Bounds on the magnetization curve of the spin-1/2 Heisenberg antiferromagnet on a modulated body-centred cubic lattice, J = (1, 1/4, 1/2, 1)

Spins 1/2 sit on an infinite body-centred cubic lattice with a periodic pattern of couplings. Its 3D cell has four sites (A1, A2, B, C), and B(−1,0,0) is B shifted by (−1,0,0) cells. Each cell's 16 bonds form four classes of equivalent bonds:
class 1, J₁ = 1: A1–B, A1–B(−1,0,0), A2–B(0,0,1), A2–B(−1,0,1) (making one-dimensional strands)
class 2, J₂ = 1/4: A1–A2, A1–A2(−1,0,0), A1–A2(0,1,0), A1–A2(−1,1,0) (making sheets)
class 3, J₃ = 1/2: B–C, B–C(1,0,0), B–C(0,1,0), B–C(1,1,0) (making sheets)
class 4, J₄ = 1: A1–C(0,1,1), A1–C(−1,1,1), A2–C, A2–C(1,0,0) (making one-dimensional strands)
At these couplings classes 1 and 4 are also equivalent to each other, but only symmetries that keep each class are used.
H = Σ J Sᵢ·Sⱼ − h Σ Sᶻᵢ counts each bond once, with ħ = 1. Bound the ground-state energy per site e at every h ≥ 0, and the field h* at which all spins become polarized.

Decimal bounds and ranges are rounded outwards (lower ends down, upper ends up). Gaps and the trial energy's size come from the rounded bounds.

Let c₁, c₂, c₃, c₄ be the mean of ⟨S·S⟩ over each class, and m that of ⟨Sᶻ⟩, which by site letter is m = (1/2)m(A) + (1/4)m(B) + (1/4)m(C). Then e = c₁ + (1/4)c₂ + (1/2)c₃ + c₄ − hm. A piece with total spin T has Tᶻ ≤ T, so any rising line under its levels, plotted against T, is an operator inequality in Tᶻ. Averaged over the piece's symmetry copies, it holds for these means in any state. S₁, S₂, … are a piece's spins as listed, and a sum of spins shares its letter with its quantum number.

The bond A1–B has levels −3/4, 1/4 at T = 0, 1, so c₁ ≥ max[−3/4, m(A) + m(B) − 3/4].
The bond A1–A2 likewise gives c₂ ≥ max[−3/4, 2m(A) − 3/4].
The bond B–C likewise gives c₃ ≥ max[−3/4, m(B) + m(C) − 3/4].
The bond A1–C(0,1,1) likewise gives c₄ ≥ max[−3/4, m(A) + m(C) − 3/4].
(a) On the square {A1, A1(1,0,0), B, C(0,1,1)} (opposite corners first), K = S₁+S₂, L = S₃+S₄ and T = K+L give K·L = (1/2)T(T+1) − (1/2)L(L+1) − (1/2)K(K+1). Its lowest level for each T is −2, −1, 1 at T = 0, 1, 2, and Tᶻ averages to 2m(A) + m(B) + m(C). So
  2c₁ + 2c₄ ≥ max[−2, 2m(A) + m(B) + m(C) − 2, 4m(A) + 2m(B) + 2m(C) − 3].
(b) On the eight-arm star {B, A1, C, A1(1,0,0), A2(0,0,−1), C(1,0,0), C(0,1,0), A2(1,0,−1), C(1,1,0)}, K = S₂+…+S₉ and T = S₁+K give S₁·K = (1/2)T(T+1) − (1/2)K(K+1) − 3/8. Its lowest level for each T is −1, −3/2, −2, −5/2, 2 at T = 1/2, 3/2, 5/2, 7/2, 9/2, and Tᶻ averages to 4m(A) + m(B) + 4m(C). So
  4c₁ + 4c₃ ≥ max[−5/2, 18m(A) + (9/2)m(B) + 18m(C) − 73/4].
(c) On the four-arm star {C, A2, A2(−1,0,0), A1(0,−1,−1), A1(1,−1,−1)}, K = S₂+S₃+S₄+S₅ and T = S₁+K give S₁·K = (1/2)T(T+1) − (1/2)K(K+1) − 3/8. Its lowest level for each T is −1, −3/2, 1 at T = 1/2, 3/2, 5/2, and Tᶻ averages to 4m(A) + m(C). So
  4c₄ ≥ max[−3/2, 10m(A) + (5/2)m(C) − 21/4].
(d) The eight-arm star {A1, A2, B, A2(−1,0,0), A2(0,1,0), B(−1,0,0), A2(−1,1,0), C(0,1,1), C(−1,1,1)} has the levels of (b), and Tᶻ averages to 5m(A) + 2m(B) + 2m(C). So
  2c₁ + 4c₂ + 2c₄ ≥ max[−5/2, (45/2)m(A) + 9m(B) + 9m(C) − 73/4].

Minimizing e under these, with c₁ ≤ 1/4, c₂ ≤ 1/4, c₃ ≤ 1/4, c₄ ≤ 1/4, |m(A)| ≤ 1/2, |m(B)| ≤ 1/2 and |m(C)| ≤ 1/2, gives a broken line:
h | optimal c₁, c₂, c₃, c₄ | optimal m(A), m(B), m(C) | e ≥
0 to 3/4 | −5/8, −1/8, 0, −3/8 | −3/8, 1/2, 1/4 | −33/32
3/4 to 5/2 | −13/56, −9/28, −11/28, −3/8 | 3/14, 11/56, 9/56 | −99/112 − (11/56)h
5/2 to 38/7 | −1/8, 0, −1/2, −3/8 | 3/8, 1/4, 0 | −3/4 − (1/4)h
38/7 to 77/13 | −11/40, 1/5, −7/20, 1/8 | 19/40, 0, 2/5 | −11/40 − (27/80)h
above 77/13 | 1/4, 1/4, 1/4, 1/4 | 1/2, 1/2, 1/2 | 11/16 − (1/2)h
As e is concave in h, and its slope is at least −1/2, only the corners need proof, each by a positive combination of the inequalities:
  h = 0: e = (3/8)(c₁ + c₄) + (1/2)(c₁ + c₃) + (1/2)c₄ + (1/8)(c₁ + 2c₂ + c₄) ≥ −3/8 − 5/16 − 3/16 − 5/32 = −33/32
  h = 3/4: e = (3/16)(2c₁ + 2c₄ − 2m(A) − m(B) − m(C)) + (1/2)(c₁ + c₃) + (1/2)c₄ + (1/8)(c₁ + 2c₂ + c₄) ≥ −3/8 − 5/16 − 3/16 − 5/32 = −33/32
  h = 5/2: e = (1/4)(c₂ − 2m(A)) + (1/4)(c₃ − m(B) − m(C)) + (3/8)(2c₁ + 2c₄ − 2m(A) − m(B) − m(C)) + (1/4)(c₁ + c₃) + (1/4)c₄ ≥ −3/16 − 3/16 − 3/4 − 5/32 − 3/32 = −11/8
  h = 38/7: e = (13/14)(c₁ − m(A) − m(B)) + (1/4)(c₂ − 2m(A)) + (3/7)(c₃ − m(B) − m(C)) + (17/21)(c₄ − m(A) − m(C)) + (1/14)(c₁ + c₃) + (1/42)(8c₄ − 20m(A) − 5m(C)) ≥ −39/56 − 3/16 − 9/28 − 17/28 − 5/112 − 1/4 = −59/28
  h = 77/13: e = (89/91)(c₁ − m(A) − m(B)) + (1/4)(c₂ − 2m(A)) + (87/182)(c₃ − m(B) − m(C)) + (29/39)(c₄ − m(A) − m(C)) + (1/364)(8c₁ + 8c₃ − 36m(A) − 9m(B) − 36m(C)) + (5/156)(8c₄ − 20m(A) − 5m(C)) ≥ −267/364 − 3/16 − 261/728 − 29/52 − 73/728 − 35/104 = −473/208

Trial states give upper bounds. In the cone state the spins have azimuth 0° at A1, 180° at A2, 180° at B, 0° at C, advancing by 0°, 0° and 180° per cell along the axes, and one polar angle θ. So e ≤ −(11/16) sin²θ + (11/16) cos²θ − (1/2)h cos θ, which is least at cos θ = (2/11)h, up to 1.
State 1 has all spins up: c₁ = 1/4, c₂ = 1/4, c₃ = 1/4, c₄ = 1/4 and m = 1/2, so e ≤ 11/16 − (1/2)h.

The pieces are added one at a time below. Gaps are relative to 0.687, the size of the trial energy at h = 0. The last column is what the inequalities allow once e is at most the trial energy, before that is rounded.
h | e ≥ from bonds | with (a) | with (b) | with (c) | with (d) | e ≤ | gap | m over its saturated value
0 | −2.063 | −1.563 | −1.375 | −1.188 | −1.032 | −0.687 (cone) | 50% | ≤ 0.53
1 | −2.063 | −1.563 | −1.375 | −1.188 | −1.081 | −0.732 (cone) | 51% | ≤ 0.63
2 | −2.063 | −1.563 | −1.438 | −1.313 | −1.277 | −0.869 (cone) | 59% | ≤ 0.72
3 | −2.063 | −1.563 | −1.563 | −1.500 | −1.500 | −1.096 (cone) | 59% | 0.05 to 0.81
4 | −2.063 | −1.813 | −1.813 | −1.750 | −1.750 | −1.414 (cone) | 49% | 0.23 to 0.90
5 | −2.063 | −2.063 | −2.063 | −2.000 | −2.000 | −1.823 (cone) | 26% | 0.37 to 0.98

Above h = 77/13 the lower bound equals the polarized state's energy, so h* ≤ 77/13. The cone is lower than that state up to h = 11/2. Small tilts εu, with u = 3, −3, −4, 4 on A1, A2, B, C and reversed with each step along the third axis, do better. As Σ(uᵢ − uⱼ)² is 196, 144, 256 and 196 by class, they change a cell's energy by ε²/2 times hΣSᵢuᵢ² − ΣJSᵢSⱼ(uᵢ − uⱼ)² = 25h − 139, which is negative for h < 139/25. So 5.560 ≤ h* ≤ 5.924.